Entropy of a five-state model with exclusions on the square lattice

Each site of the infinite square lattice is in one of the states a, b, c, d, e. Nearest neighbours may not form the pairs ae, bd, be, cc, cd, ce or ee, in either order. All allowed configurations have weight 1. Bound κ = lim Z^(1/N), where Z sums these weights on a rectangle of N sites with free boundaries. The entropy per site is ln κ.

Bounds are rounded outwards (lower ones down, upper ones up), and the gaps between them come from the printed numbers.

Let λₙ and μₙ be the growth factors of Z per row on an open strip and on a cylinder, with rows of n sites. Building Z column by column instead uses a matrix S that is symmetric, because the weights are mirror symmetric. Rayleigh's principle for S, with half of a strip as trial vector, gives κ^(n−m) ≥ λₙ/λₘ for odd m < n, and tr Sⁿ gives κⁿ ≤ μₙ for even n (Calkin–Wilf).

Each growth factor is the top eigenvalue of a transfer matrix T. Rows equivalent under spatial symmetry form one class. Entry (i, j) sums the weights of all rows of class j that can follow one of class i. Rows that are forbidden, or that nothing can follow, are left out.

Strip of 1, on a, b, c, d, e: T = [1 1 1 1 0; 1 1 1 0 0; 1 1 0 0 0; 1 0 0 1 1; 0 0 0 1 0], so λ₁ = 3.
Strip of 2, on aa, ab, ac, ad, bb, bc, dd, de: T = [1 2 2 2 1 2 1 0; 1 2 2 1 1 2 0 0; 1 2 1 1 1 1 0 0; 1 1 1 2 0 0 1 1; 1 2 2 0 1 2 0 0; 1 2 1 0 1 1 0 0; 1 0 0 2 0 0 1 2; 0 0 0 1 0 0 1 1] maps (59, 52, 42, 32, 48, 38, 21, 8) to (456, 403, 323, 246, 371, 291, 160, 61), so 160/21 ≤ λ₂ ≤ 403/52. Numerically, λ₂ ≈ 7.7106. Closing it changes nothing, so μ₂ = λ₂.
Cylinder of 3, on aaa, aab, aac, aad, abb, abc, add, bbb, bbc, ddd, dde: T = [1 3 3 3 3 6 3 1 3 1 0; 1 3 3 2 3 6 1 1 3 0 0; 1 3 2 2 3 4 1 1 2 0 0; 1 2 2 3 1 2 3 0 0 1 1; 1 3 3 1 3 6 0 1 3 0 0; 1 3 2 1 3 4 0 1 2 0 0; 1 1 1 3 0 0 3 0 0 1 2; 1 3 3 0 3 6 0 1 3 0 0; 1 3 2 0 3 4 0 1 2 0 0; 1 0 0 3 0 0 3 0 0 1 3; 0 0 0 1 0 0 2 0 0 1 2] maps (221, 206, 171, 111, 196, 162, 64, 191, 156, 45, 17) to (4141, 3857, 3206, 2082, 3682, 3031, 1202, 3571, 2920, 842, 318), so 3571/191 ≤ μ₃ ≤ 3682/196. Numerically, μ₃ ≈ 18.736.

Each eigenvalue lies between a Rayleigh quotient and the largest ratio (Tv)ᵢ/vᵢ of a positive vector (Collatz–Wielandt), and what follows uses those enclosures unrounded, or the exact values. The table takes the best m, and gives the least gap so far in ln κ over the entropy, Δ ≈ 0.977 per site. The time at n = 5 includes finding μ₅.
n | m | κ ≥ | κ ≤ | gap/Δ | time
2 | 1 | 2.5702 | 2.7769 | 7.9% | <0.01 s
3 | 1 | 2.6066 | – | 6.5% | <0.01 s
4 | 3 | 2.6525 | 2.6612 | 0.34% | 0.01 s
5 | 3 | 2.6543 | – | 0.27% | 0.04 s
6 | 5 | 2.65707 | 2.65772 | 0.025% | 0.4 s
7 | 5 | 2.65722 | – | 0.019% | 0.5 s
8 | 7 | 2.657479 | 2.657537 | 0.0022% | 15 s

Parity matters here: μ₃^(1/3) = 2.6560 is below κ. The trial vector may also weight the states a, b, c, d, e along each side of the strip: (4, 4, 3, 2, 1) lifts √(λ₃/λ₁) from 2.6066 to 2.6565, and (4, 4, 3, 2, 2) lifts √(λ₅/λ₃) from 2.654349 to 2.657516.

Altogether 2.657516 ≤ κ ≤ 2.657537, so 0.9773918 ≤ ln κ ≤ 0.9773998. With activities exp(∓0.02) for state a, μ₈ gives κ ≤ 2.634261 and κ ≤ 2.681298. By convexity, with κ ≥ 2.657516, its share ρ of the sites obeys 0.4394 ≤ ρ ≤ 0.4455.